Landau levels with both Rashba and Dresselhaus coupling

An electron in the continuum plane has H = ½π² + 0.4(σ_xπ_y − σ_yπ_x) + 0.1(σ_xπ_x − σ_yπ_y) − ½σ_z, with π = p + (−y, x) for a field B = 2, Pauli matrices σ and ħ = m = e = 1. With n the Landau index, the parity (−1)ⁿσ_z is conserved. Enclose E, the lowest Landau level of parity +1.

Bounds, including intermediate ones, are rounded outwards (lower ones down, upper ones up). Relative gaps and percentages come from the printed numbers.

The state (n, σ_z) has energy 2(n + ½) − ½σ_z. The Rashba term joins (n, ↑) to (n + 1, ↓), with the squared element 2·2·0.4²(n + 1) = 0.64(n + 1). The Dresselhaus term joins (n, ↓) to (n + 1, ↑), with 0.04(n + 1). The sector is a chain with energies aᵢ and bonds bᵢ from i to i + 1:
i | n, spin | aᵢ | bᵢ²
0 | 0, ↑ | 0.5 | 0.64
1 | 1, ↓ | 3.5 | 0.08
2 | 2, ↑ | 4.5 | 1.92
3 | 3, ↓ | 7.5 | 0.16
4 | 4, ↑ | 8.5 | 3.2
5 | 5, ↓ | 11.5 | 0.24
6 | 6, ↑ | 12.5 | 4.48

Completing the square on the lowering operator leaves 1 − 0.5 − 0.32 = 0.18 for ↑ and 1 + 0.5 − 0.02 = 1.48 for ↓, so H ≥ 0.18.

Cutting the chain gives upper bounds. For lower bounds, Cauchy–Schwarz trades each bond b of the tail for shifts −w and −b²/w of its two sites. If the tail then stays above ε, there are at most as many levels below ε as negative pivots dᵢ = aᵢ − ε − bᵢ²/dᵢ₊₁.

Keep 3 sites, with w alternating between 0.32 and 0.021 from b₂ on. Site 3 becomes 7.5 − 0.021 − 1.92/0.32 ≥ 1.479000, and site 4 becomes 8.5 − 0.32 − 0.16/0.021 ≥ 0.560952. Every two sites these rise by 0 and 0.19. At ε = 0.298780:
  d₂ = 4.20122 − 0.32 ≈ 3.88122
  d₁ = 3.20122 − 0.08/3.88122 ≈ 3.18060792
  d₀ = 0.20122 − 0.64/3.18060792 ≈ 0.00000061
With no negative pivots, E ≥ 0.298780. The plain cut at ε = 0.298874 has
  d₂ = 4.201126
  d₁ = 3.201126 − 0.08/4.201126 ≈ 3.18208349
  d₀ = 0.201126 − 0.64/3.18208349 ≈ −0.000000087
With one negative pivot, E ≤ 0.298874.

Keep 5 sites, with w alternating between 0.32 and 0.021 from b₄ on. Site 5 becomes 11.5 − 0.021 − 3.2/0.32 ≥ 1.4790000000, and site 6 becomes 12.5 − 0.32 − 0.24/0.021 ≥ 0.7514285714. Every two sites these rise by 0 and 0.19. At ε = 0.2987969693:
  d₄ = 8.2012030307 − 0.32 ≈ 7.8812
  d₃ = 7.2012030307 − 0.16/7.8812 ≈ 7.1809016
  d₂ = 4.2012030307 − 1.92/7.1809016 ≈ 3.93382713
  d₁ = 3.2012030307 − 0.08/3.93382713 ≈ 3.1808666007
  d₀ = 0.2012030307 − 0.64/3.1808666007 ≈ 0.00000000010
With no negative pivots, E ≥ 0.2987969693. The plain cut at ε = 0.2987969785 has
  d₄ = 8.2012030215
  d₃ = 7.2012030215 − 0.16/8.201203 ≈ 7.18169369
  d₂ = 4.2012030215 − 1.92/7.18169369 ≈ 3.933856615
  d₁ = 3.2012030215 − 0.08/3.933856615 ≈ 3.18086674394
  d₀ = 0.2012030215 − 0.64/3.18086674394 ≈ −0.000000000041
With one negative pivot, E ≤ 0.2987969785.

In exact arithmetic, with gaps relative to the cyclotron energy 2:
sites | first w | lower | upper | relative gap | seconds
1 | 0.32 | 0.17 | 0.51 | 0.17 | 0.03
2 | 0.021 | 0.2987 | 0.3001 | 7.0e-4 | 0.03
3 | 0.32 | 0.298780 | 0.298874 | 4.7e-5 | 0.03
4 | 0.021 | 0.29879696 | 0.29879721 | 1.3e-7 | 0.03
5 | 0.32 | 0.2987969693 | 0.2987969785 | 4.6e-9 | 0.04

The eigenstate's weights on sites 0 to 4 are about 0.9402, 0.0594, 3.1e-4, 1.1e-5 and 2.9e-8 (uncertified). They give ⟨σ_z⟩ ≈ 0.881. Second-order perturbation theory from site 0 gives 0.5 − 0.64/3 ≈ 0.2867, which is below the best lower bound by 0.60% of 2.

The first three levels of each parity:
parity | level | lower | upper
+1 | 1 | 0.29879 | 0.29880
+1 | 2 | 3.54041 | 3.54042
+1 | 3 | 4.11102 | 4.11103
−1 | 1 | 1.44569 | 1.44570
−1 | 2 | 2.17149 | 2.17150
−1 | 3 | 5.53635 | 5.53636
The ground level has parity +1, and the first gap lies between 1.14689 and 1.14691, against 1 without spin–orbit coupling.